Weighted cluster bounds for the Hubbard model with correlated hopping on a chain with four-rings and five sites per cell at n = 7/5

Spin-½ electrons move on an infinite one-dimensional lattice with sites A, B, C, D and E in each cell. Each cell's bonds, with the far end's cell offset in brackets, are of two types:
  α: A–B, A–D, A–E, B–C, C–D, C–E
  β: A–C(1)
Coordination numbers are 4 for A and C, and 2 for B, D and E.

  H = Σ_bonds [−t T_ij + κ(X_ij + X_ji)] + Σ_sites U d_i,

with T_ij = Σ_σ (c†_iσ c_jσ + h.c.), n_i = n_i↑ + n_i↓, d_i = n_i↑ n_i↓ and X_ij = Σ_σ (c†_iσ c_jσ + h.c.) n_i,−σ. Here t = 1, κ = 0.4 and U = 5. There are n = 7/5 electrons per site, or 7 per cell, and e is the ground-state energy per site. How well do clusters of 2 to 8 sites bound e from below?

Bounds are rounded outwards (lower ones down, upper ones up), and levels are rounded down unless marked “about”. Unless stated otherwise, gaps and percentages come from the printed numbers.

Single bonds. Sharing each site's terms equally among its bonds writes H − μ Σ n_i, with μ = 5.8, as a sum of two-site operators h.
  α, 6 per cell (1 = A, 2 = B): h = −T_12 + 0.4(X_12 + X_21) + 1.25 d_1 + 2.5 d_2 − 1.45 n_1 − 2.9 n_2. Its covalent and two ionic singlets form [[−4.35, −0.6√2, −0.6√2], [−0.6√2, −1.65, 0], [−0.6√2, 0, −3.3]]. With N = 0 to 4 electrons the lowest levels are 0, −2.175 − 0.025√2441 ≥ −3.4102, −4.9913, −4.65 − 0.1√5 ≥ −4.8737 and −4.95.
  β, 1 per cell (1 = A, 2 = C): h = −T_12 + 0.4(X_12 + X_21) + 1.25(d_1 + d_2) − 1.45(n_1 + n_2). Its covalent and even ionic singlets form [[−2.9, −1.2], [−1.2, −1.65]]. The levels are 0, −2.45, −2.275 − 0.025√2929 ≥ −3.6281, −3.3 and −3.3.
A cell has ⟨Σ n_i⟩ = 7, so e ≥ [6 × (−4.9913) − 3.6281 + 5.8 × 7]/5 ≥ 1.4048.

Upper bounds come from trial states. Uncorrelated sites, filled at random so as to minimize just the on-site terms, have energy 2. A Hartree–Fock state in a doubled cell (local spins up to 0.37, a net spin of 0.03 per site, densities that differ by up to 0.42 on equivalent sites) gives e ≤ 1.8205. Matrix-product states of bond dimension 16, 40 and 100 give e ≤ 1.7561, 1.7528 and 1.7521. A gap is the distance from a lower bound to 1.7521, relative to the energy 2 − 1.7521 = 0.2479 gained over the uncorrelated sites.

Anderson's clusters. Averaging a ground state over the lattice's symmetries keeps its energy and gives equivalent terms equal means. The equivalent sites are A ~ C and B ~ D ~ E. So if a cluster operator h has the same total coefficient, for each type of term, as one cell of H − μ Σ n_i, then 5e − 7μ = ⟨h⟩, which is at least the lowest level λ of h over all sectors of particle number and Sᶻ. Each bound has its own best μ, and a cluster's means refer to a mixture of the lowest states of h with the right density. The table gives the lower bound on e when each total is shared equally, and when the shares are optimized. Sites are named by position, so B1 is site B of cell 1.
row | sites | shape | bonds | largest sector | equal weights | optimized | gap | seconds
(a) | A0 B0 C1 | path | 1α 1β | 9 | 1.2704 | 1.5282 | 90% | <0.1
(b) | A0 B0 D0 C1 | star | 2α 1β | 36 | 1.4608 | 1.5846 | 68% | <0.1
(c) | A0 B0 C0 C1 | path | 2α 1β | 36 | 1.5385 | 1.5926 | 64% | 0.1
(d) | A0 B0 C0 D0 C1 | 4-ring, one dangling site | 4α 1β | 100 | 1.6353 | 1.6623 | 36% | 0.2
(e) | A0 B0 C0 D0 E0 C1 | three 4-rings, one dangling site | 6α 1β | 400 | 1.6930 | 1.7253 | 11% | 0.6
(f) | A0 A1 B1 C1 D1 E1 C2 | three 4-rings, two dangling sites | 6α 2β | 1225 | 1.6915 | 1.7334 | 7.5% | 1
(g) | A0 B0 C0 D0 E0 B1 C1 D1 | three 4-rings, three dangling sites | 8α 1β | 4900 | 1.6992 | 1.7280 | 9.7% | 7
(h) | A0 B0 A1 B1 C1 D1 E1 C2 | three 4-rings, three dangling sites | 7α 2β | 4900 | 1.6837 | 1.7351 | 6.9% | 15
With equal weights (f) and (h) each lose to some smaller cluster. Optimized, (e) with 6 sites beats every equal-weight row.

Number the sites as listed, from 1. Row (a) has bonds α 12, β 13. Its optimized weights, at μ = 5.62, round to
  h = −6 T_12 − T_13 + 2.4 X_12 + 2.4 X_21 + X_13 − 0.2 X_31 + 9.57 d_1 + 0.43 d_3 + 15 d_2 − 11.27 n_1 + 0.03 n_3 − 16.86 n_2.
With 0, 1, 2, … electrons the lowest levels are about 0.00, −20.70, −31.61, −31.706, −31.700, −31.685, −31.20. The proved minimum gives e ≥ [−31.7058 + 5.62 × 7]/5 ≥ 1.5268. A separate certificate, not shown, has less rounded coefficients, and its own minimum over all particle numbers gives 1.5282.

Row (d) has bonds α 12 14 23 34, β 15. Its optimized weights, at μ = 5.07, round to
  h = −3.66(T_12 + T_14)/2 − 2.34(T_23 + T_34)/2 − T_15 + 1.92(X_12 + X_14)/2 + 0.48(X_32 + X_34)/2 + 1.1(X_21 + X_41)/2 + 1.3(X_23 + X_43)/2 + 0.84 X_15 − 0.04 X_51 + 7.71 d_1 + 1.86 d_3 + 0.43 d_5 + 15(d_2 + d_4)/2 − 7.95 n_1 − 1.81 n_3 − 0.38 n_5 − 15.21(n_2 + n_4)/2.
The levels are about 0.00, −10.57, −18.82, −24.57, −26.49, −26.94, −27.178, −27.178, −27.01, −26.23, −25.70. The proved minimum gives e ≥ [−27.1783 + 5.07 × 7]/5 ≥ 1.6623.

Row (e) has bonds α 12 14 15 23 34 35, β 16. Its optimized weights, at μ = 4.98, round to
  h = −4.29(T_12 + T_14 + T_15)/3 − 1.71(T_23 + T_34 + T_35)/3 − T_16 + 2.49(X_12 + X_14 + X_15)/3 − 0.09(X_32 + X_34 + X_35)/3 + 1.27(X_21 + X_41 + X_51)/3 + 1.13(X_23 + X_43 + X_53)/3 + 0.9 X_16 − 0.1 X_61 + 8.44 d_1 + 1.07 d_3 + 0.49 d_6 + 15(d_2 + d_4 + d_5)/3 − 8.71 n_1 − 0.83 n_3 − 0.42 n_6 − 14.94(n_2 + n_4 + n_5)/3.
The levels are about 0.00, −10.05, −15.93, −20.53, −24.70, −25.64, −26.14, −26.197, −26.234, −26.234, −26.01, −25.38, −24.80. The proved minimum gives e ≥ [−26.2338 + 4.98 × 7]/5 ≥ 1.7252. A separate certificate with less rounded coefficients gives 1.7253.

Row (f) has bonds α 23 25 26 34 45 46, β 14 27. In its certificate, at μ = 4.95, h is the sum over rows of the coefficient times the average of the operators.
operators | equal share | mean at equal shares (uncertified) | optimized coefficient, rounded
d_i on A and C, total 10:
  d_1, d_7 | 1/2 | 0.44 | 0.26
  d_2, d_4 | 1/2 | 0.16 | 9.74
X_ij on β bonds, total 0.8:
  X_14, X_72 | 1/2 | 0.71 | −0.06
  X_27, X_41 | 1/2 | 0.49 | 0.86
n_i on A and C, total −9.9:
  n_1, n_7 | 1/2 | 1.43 | −0.13
  n_2, n_4 | 1/2 | 1.05 | −9.77
The terms that leave no choice add −6(T_23 + T_25 + T_26 + T_34 + T_45 + T_46)/6 − (T_14 + T_27)/2 + 15(d_3 + d_5 + d_6)/3 + 2.4(X_23 + X_25 + X_26 + X_43 + X_45 + X_46)/6 + 2.4(X_32 + X_34 + X_52 + X_54 + X_62 + X_64)/6 − 14.85(n_3 + n_5 + n_6)/3.
The levels are about 0.00, −7.38, −13.82, −18.29, −22.29, −25.74, −25.87, −25.959, −25.979, −25.981, −25.984, −25.85, −25.69, −25.02, −24.50. The proved minimum gives e ≥ [−25.9845 + 4.95 × 7]/5 = 1.7331. A separate certificate with less rounded coefficients gives 1.7334. Equal weights let ⟨n_1⟩ exceed ⟨n_2⟩ by 0.38, and the optimum brings both to about 1.25.

Reweighting (f) gains 0.0419, or 69% of its gap at equal weights. By the unrounded bounds of separate runs, reweighting only n_i gives 15% of that gain, only X_ij gives 13% and only d_i gives 9%. Reweighting all but n_i gives 14%, all but X_ij gives 83% and all but d_i gives 16%.

The gap 0.0187 of (f) splits among the terms of H by the difference of their uncertified means:
term | coefficient per site | mean in the bound | in the best trial state | part of the gap
T_ij on α bonds | −1.2 | 0.66989 | 0.64849 | 0.0257
T_ij on β bonds | −0.2 | 0.93956 | 0.71579 | 0.0448
d_i on A and C | 2 | 0.29387 | 0.26248 | −0.0628
d_i on B, D and E | 3 | 0.51107 | 0.53041 | 0.0580
X_ij on α bonds with i on A and C | 0.48 | 0.46942 | 0.44188 | −0.0132
X_ij on α bonds with i on B, D and E | 0.48 | 0.56711 | 0.54931 | −0.0085
X_ij on β bonds | 0.16 | 0.66731 | 0.50894 | −0.0253

Result: 1.7351 ≤ e ≤ 1.7521, a gap of 6.9%. The lower bound comes from row (h), by a separate certificate that is not shown. The best mean-field energy found, 1.8205, is too high by 0.0684 to 0.0854.